Weighted clusters for the SU(3) Heisenberg model on the pendant-spin square lattice, J = (1, 1)

SU(3) spins, each with three colours, sit on the infinite square lattice with one extra site hanging from every site. Its 2D cell has two sites (A, B), and A(1,0) is A shifted by (1,0) cells. Each cell's three bonds form two symmetry classes:
class 1, J₁ = 1: A–A(1,0), A–A(0,1) (making a connected net)
class 2, J₂ = 1: A–B (to the pendant sites, making dimers)
H = Σ J Pᵢⱼ counts each bond once. Pᵢⱼ swaps two sites' colours. Bound the ground-state energy per site, e.

Bounds are rounded outwards (lower ones down, upper ones up), and a tiny safety margin can shift even round values. Unless stated otherwise, gaps and percentages come from the printed numbers.

Let p₁, p₂ be the means of ⟨P⟩ over each class. Then e = p₁ + 0.5 p₂. The contents of Young diagrams with at most three rows show p₂ ≥ −1 on a bond and 4p₁ + p₂ ≥ −2 on a five-arm star (A, B, A(1,0), A(−1,0), A(0,1), A(0,−1)). Multiplying by 0.25 and 0.25 and summing gives e ≥ −0.7500.

Any state bounds e from above. These repeat a unit along the given cell vectors, perhaps with commuting or disjoint gates on top, so that interval arithmetic can evaluate them on the infinite lattice.
optimized unit | repeated by | e ≤
four unentangled spins | (1,1) (1,−1) | 10⁻⁶
one 8-site cluster | (2,0) (0,2) | −0.4693
two 10-site clusters joined by four 3-site gates | (3,−1) (1,3) | −0.5096

For Anderson's cluster bound, spread one cell's total couplings, 2 for p₁ and 1 for p₂, over the matching terms in a cluster, to make an operator W. Averaged over its symmetry copies, ⟨W⟩ = 2e in the ground state, so e ≥ λ/2 for its lowest eigenvalue λ. The weights can be tuned, and other terms added with weights that cancel over equivalent places, since neither changes that average. These are five of 29 clusters tried with tuned weights, each the best trade-off of bound and simplicity in its size range, except IV, picked as a weaker contrast:
I, A with four of its five neighbours: A, A(−1,0), A(0,1), A(0,−1), B
II, A with its five neighbours and one further site: A, A(−1,0), A(1,0), A(0,1), A(0,−1), B, B(−1,0)
III, a class-1 square with five of its twelve neighbours: A, A(1,0), A(1,1), A(0,1), B(0,1), B, B(1,1), A(−1,1), A(0,2)
IV, A with four of its five neighbours and four further sites: A, A(1,0), A(−1,0), A(0,1), A(0,−1), B(1,0), B(−1,0), B(0,1), B(0,−1)
V, a class-1 bond with its eight neighbours and one further site: A, A(1,0), B, A(0,1), A(0,−1), B(1,0), A(1,1), A(1,−1), A(−1,0), A(2,0), B(−1,0)

The table has certified lower bounds on e, with the number of free weights in brackets. The gap is from a row's best bound to the best trial state's energy, relative to 1.0096, that state's depth below the infinite-temperature energy 0.5.
cluster | sites | bonds by class | equal weights | tuned weights | added pair terms | added three-site terms | gap | seconds
I | 5 | 3+1 | −0.8334 | −0.8334 (1) | −0.8334 (2) | −0.8334 (3) | 32% | 0.2
II | 7 | 4+2 | −0.7365 | −0.7193 (3) | −0.6643 (8) | −0.6591 (18) | 15% | 0.7
III | 9 | 6+3 | −0.8141 | −0.7086 (3) | −0.6517 (11) | −0.6396 (34) | 13% | 4
IV | 9 | 4+4 | −0.8863 | none free | none free | none free | 37% | 0.1
V | 11 | 9+3 | −0.8166 | −0.7029 (7) | −0.6410 (26) | not run | 13% | 19
On III, tuned weights close 35% of the gap from −0.8141, added pair terms 19% and added three-site terms 4.0%. The 7 sites of II beat the 9 of IV by 0.2272.

Number the sites of V from 1 to 11. Each row's terms share its weight evenly.
for | terms | equal weight | mean in a ground state of that W | tuned weight
p₁ | 1–2 | 2/9 | 0.086 | 0.59
p₁ | 1–4, 1–5 | 4/9 | −0.241 | 0.47
p₁ | 1–9 | 2/9 | −0.204 | 0.39
p₁ | 2–7, 2–8 | 4/9 | −0.106 | 0.36
p₁ | 2–10 | 2/9 | −0.714 | 0.18
p₁ | 4–7, 5–8 | 4/9 | −0.812 | 0.01
p₂ | 1–3 | 1/3 | −0.934 | 0.54
p₂ | 2–6 | 1/3 | −0.921 | 0.27
p₂ | 9–11 | 1/3 | −0.944 | 0.19
Equal weights let p₁ be −0.812 on 4–7 but 0.086 on the equivalent 1–2. Tuning gives these two terms the weights 0.0050 and 0.59, and both means become −0.265 in a mixture of the tuned W's lowest states. For the Young diagrams [4,4,3], [5,3,3], [5,4,2], [6,3,2], [7,2,2], W's lowest levels are −1.4057, −1.3950, −1.3942, −1.3751, −1.2972, and no other sector goes below the least of them. With these rounded weights, interval Cholesky factorization proves W ≥ −1.4058, so e ≥ −0.7029.

That optimum still tells apart operators that the lattice makes equivalent. Added terms equalize the sets (a), (b) and (c) in turn, each the best of up to four tried, using ten of the 19 further free weights.
set | added terms | mean just before its turn | weight
(a) | P on 1–6 | 0.375 | 0.113
(a) | P on 1–11 | 0.308 | 0.127
(a) | P on 2–3 | 0.255 | 0.016
(a) | P on 3–4, 3–5 | −0.414 | −0.114
(a) | P on 3–9 | 0.076 | −0.056
(a) | P on 6–7, 6–8 | −0.330 | −0.055
(a) | P on 6–10 | −0.338 | −0.031
(b) | P on 1–7, 1–8 | 0.615 | 0.032
(b) | P on 2–4, 2–5 | 0.538 | −0.017
(b) | P on 4–9, 5–9 | 0.398 | −0.009
(b) | P on 7–10, 8–10 | 0.383 | −0.006
(c) | P on 3–6 | 0.629 | 0.021
(c) | P on 3–11 | 0.472 | −0.021
The nine earlier weights are now 0.514, 0.672, 0.333, 0.3, 0.154, 0.027, 0.684, 0.295, 0.021. With this rounding, W ≥ −1.2850, so e ≥ −0.6425, a gain of 0.0604. With unrounded weights, the three steps bring 97%, 2% and 1% of the gain. The table's −0.6410 comes from a separate certificate, with all 26 free weights tuned to seven decimals.

The best lower bound is the table's entry for III with added three-site terms, whose certificate isn't printed. So −0.6396 ≤ e ≤ −0.5096, which is 0.5096 to 0.6396 below the unentangled state's 0. Diagonalizing 10 sites with periods (2,−1) (1,2) gives an uncertified −0.4270, which the upper bound rules out for the infinite lattice.
uncertified mean | optimum of cluster III | best trial state | difference × coefficient in e
p₁ | −0.2731 | −0.1050 | 0.1681
p₂ | −0.7329 | −0.8093 | −0.0382
The last column adds up to 0.1299, which differs from cluster III's gap of 0.1300 owing to rounding.

Retuning cluster III, without added terms, at other values of J₂ gives these bounds, beside its uncertified means:
J₂ | e ≥ | p₁ | p₂
0.25 | −0.4859 | −0.48 | −0.01
0.5 | −0.5001 | −0.39 | −0.43
0.75 | −0.6024 | −0.29 | −0.84
1.25 | −0.8172 | −0.27 | −0.88
1.5 | −0.9275 | −0.26 | −0.89
2 | −1.1521 | −0.25 | −0.91
Used as a trial state at another J₂, the original ground state has energy e + (0.5 p₂)(J₂ − 1), which can't be below that row's bound. Since e ≤ −0.5096, J₂ = 0.25 gives p₂ ≤ (−0.4859 + 0.5096)/(−0.375) ≤ −0.063.